Bounds from closed walks for the Hubbard model on the hyperhoneycomb lattice at n = 1

Spin-½ electrons move on an infinite three-dimensional lattice with sites A, B, C and D in each cell. Each cell's bonds, with the far end's cell offset in brackets, are of two types:
  α (zigzag chains): A–B, C–D, B–A(1,0,0), D–C(0,1,0)
  β (between chains): B–C, D–A(0,0,1)
Each site has three bonds.

  H = −Σ_bonds t T_ij + Σ_sites U d_i,

with T_ij = Σ_σ (c†_iσ c_jσ + h.c.), n_i = n_i↑ + n_i↓ and d_i = n_i↑ n_i↓. Here t = 1 and U = 4. There is n = 1 electron per site, and e is the ground-state energy per site. What do closed walks prove about e and ⟨d⟩?

Bounds are rounded outwards (lower ones down, upper ones up), and a tiny safety margin can shift even round values. Gaps come from the printed bounds.

The Langer–Mattis bound. The lattice is bipartite, with A and C on one side and B and D on the other, so averaging over particle–hole conjugation makes every ⟨n_iσ⟩ = ½. Then b_iσ = (2n_i,−σ − 1)c_iσ has {b, b†} = 1 and ⟨{c, b†}⟩ = 0, so c and b obey Pauli's principle as two orbitals would. Since d = (c†b + b†c)/4 + n_σ/2, H is quadratic in them apart from U/4 per site, and a level ε of the hopping matrix gives the block [[ε, 0.5], [0.5, 0]] for each spin. Filling the negative levels gives
  e ≥ 1 − avg √(ε² + 1),
where avg is the mean over that matrix's spectrum. The Fermi sea in a staggered magnetic field ±Δ has ⟨d_i⟩ = ¼ − m_i², m_i being its staggered shift of ⟨n_i↑⟩. With |U|m² ≥ 2Δm − Δ²/|U|,
  e ≤ 1 + Δ²/4 − avg √(ε² + Δ²).

At wave vector k the levels solve ε⁴ − (6 + 2 cos k₁ + 2 cos k₂)ε² + 5 + 4 cos k₁ + 4 cos k₂ − 2 cos k₃ + 2 cos(k₁ + k₂) − 2 cos(k₁ − k₃) + 2 cos(k₁ − k₂) − 2 cos(k₂ − k₃) − 2 cos(k₁ + k₂ − k₃) = 0. Let w count the walks of j steps to each site. Then Σw², averaged over the start, is M_2j = avg ε^2j.
  From A (and likewise B, C and D), by j:
    1: 1 on B(−1,0,0), D(0,0,−1), B. Σw² = 3.
    2: 3 on A; 1 on A(−1,0,0), C(−1,0,0), C(0,0,−1), C, C(0,1,−1), A(1,0,0). Σw² = 15.
    3: 5 on B(−1,0,0), D(0,0,−1), B; 1 on B(−2,0,0), D(−1,−1,0), D(−1,0,−1), D(−1,0,0), D(0,−1,−1), D(0,−1,0), B(0,0,−1), D, B(0,1,−1), D(0,1,−1), D(1,0,−1), B(1,0,0). Σw² = 87.
    4: 15 on A; 7 on 6 sites; 1 on 24 sites. Σw² = 543.
    5: 29 on 3 sites; 9 on 12 sites; 2 on 10 sites; 1 on 28 sites. Σw² = 3563.
    6: 87 on A; 47 on 6 sites; 13 on A(0,−1,0), A(0,1,0); 12 on 16 sites; 11 on 6 sites; 3 on 4 sites; 2 on 12 sites; 1 on 40 sites. Σw² = 24315.
So M_2 = 3, M_4 = 15, M_6 = 87, M_8 = 543, M_10 = 3563 and M_12 = 24315.

In x = ε², the square root has negative even derivatives and positive odd ones. So Gauss's quadrature overestimates its mean, and Radau's, with an extra node at x = 0, underestimates it.
  One Gauss node, at M_2: e ≥ 1 − √(3 + 1) ≥ −1.0000.
  One Radau node, at M_4/M_2 = 5 with weight M_2²/M_4 = 0.6, and Δ = 1.5: 1 + 0.5625 − (0.4) × 1.5 − (0.6)√(5 + 2.25) gives e ≤ −0.6530.
More nodes are zeros of the orthogonal polynomials P_(j+1) = εP_j − a_j P_(j−1), with a_j = 3, 2, 2, 2, 17/6, 197/102. Each sum is of weight × square root, and its bound is certified from unrounded values.
  Gauss, to M_6: x² − 7x + 6 = 0 at 1.00000 and 6.00000; 0.60000 × 1.41421 + 0.40000 × 2.64575 ≈ 1.90683, so e ≥ −0.9069.
  Radau, to M_8, Δ = 1.39: x² − 9x + 16 = 0 at 2.43845 and 6.56155; 0.25000 × 1.39000 + 0.46595 × 2.09059 + 0.28405 × 2.91439 ≈ 2.14944, so e ≤ −0.6664.
  Gauss, to M_10: 6x³ − 71x² + 215x − 102 = 0 at 0.58010, 4.09251 and 7.16072; 0.45625 × 1.25702 + 0.37753 × 2.25666 + 0.16622 × 2.85670 ≈ 1.90031, so e ≥ −0.9004.
  Radau, to M_12, Δ = 1.38: 51x³ − 702x² + 2714x − 2443 = 0 at 1.29057, 4.90138 and 7.57276; 0.16128 × 1.38000 + 0.38390 × 1.78745 + 0.35176 × 2.60879 + 0.10306 × 3.07850 ≈ 2.14371, so e ≤ −0.6676.
Walks of 16 steps give −0.8994 ≤ e ≤ −0.6677, and of 24 steps give −0.8993 ≤ e ≤ −0.6677, and of 32 steps give −0.8992 ≤ e ≤ −0.6677, in <0.1 s. By Radau's rule the lower formula is at most −0.8991.

Anderson's bound instead spreads one cell of H − μN over equivalent terms of an operator h on the sites B001 C100 D100 A101 B101 C110, numbered from 1, and takes its lowest level over all particle numbers. Sites are named by position, so B100 is site B of cell (1,0,0). The best weights, at μ = 2.08, round to
  h = −4(T_14 + T_23 + T_36 + T_45)/4 − 2 T_34 + 0.98(d_1 + d_2 + d_5 + d_6)/4 + 15.02(d_3 + d_4)/2 − 0.7(n_1 + n_2 + n_5 + n_6)/4 − 7.62(n_3 + n_4)/2.
With 0, 1, 2, … electrons the lowest levels are about 0.00, −6.15, −10.30, −11.16, −11.93, −12.05, −12.169, −12.153, −12.140, −11.48, −10.73, −6.68, −0.64. The proved minimum gives e ≥ [−12.1694 + 2.08 × 4]/4 ≥ −0.9624.
Below, U varies, and the best bounds' gap is relative to |upper bound|.
U | Langer–Mattis | cluster | upper bound | gap
1 | −1.3212 | −1.4971 | −1.2865 | 2.7%
2 | −1.1492 | −1.2919 | −1.0395 | 11%
4 | −0.8992 | −0.9624 | −0.6677 | 35%
8 | −0.6057 | −0.5594 | −0.3634 | 54%
16 | −0.3501 | −0.2733 | −0.1860 | 47%
The cluster is better at U = 8 and 16. At large U the two formulas tend to −6/|U| and −3/|U|.

Thus, at U = 4, −0.8992 ≤ e ≤ −0.6677. The lower bound comes from walks of 32 steps, by a separate certificate that is not shown. Since e is concave in U with slope ⟨d⟩, the chord to U = 16 gives ⟨d⟩ ≥ (−0.2733 + 0.6677)/12 ≥ 0.032, and that to U = 1 gives ⟨d⟩ ≤ (−0.6677 + 1.3212)/3 ≤ 0.218. Uncertified, the lower formula's slope is 0.102.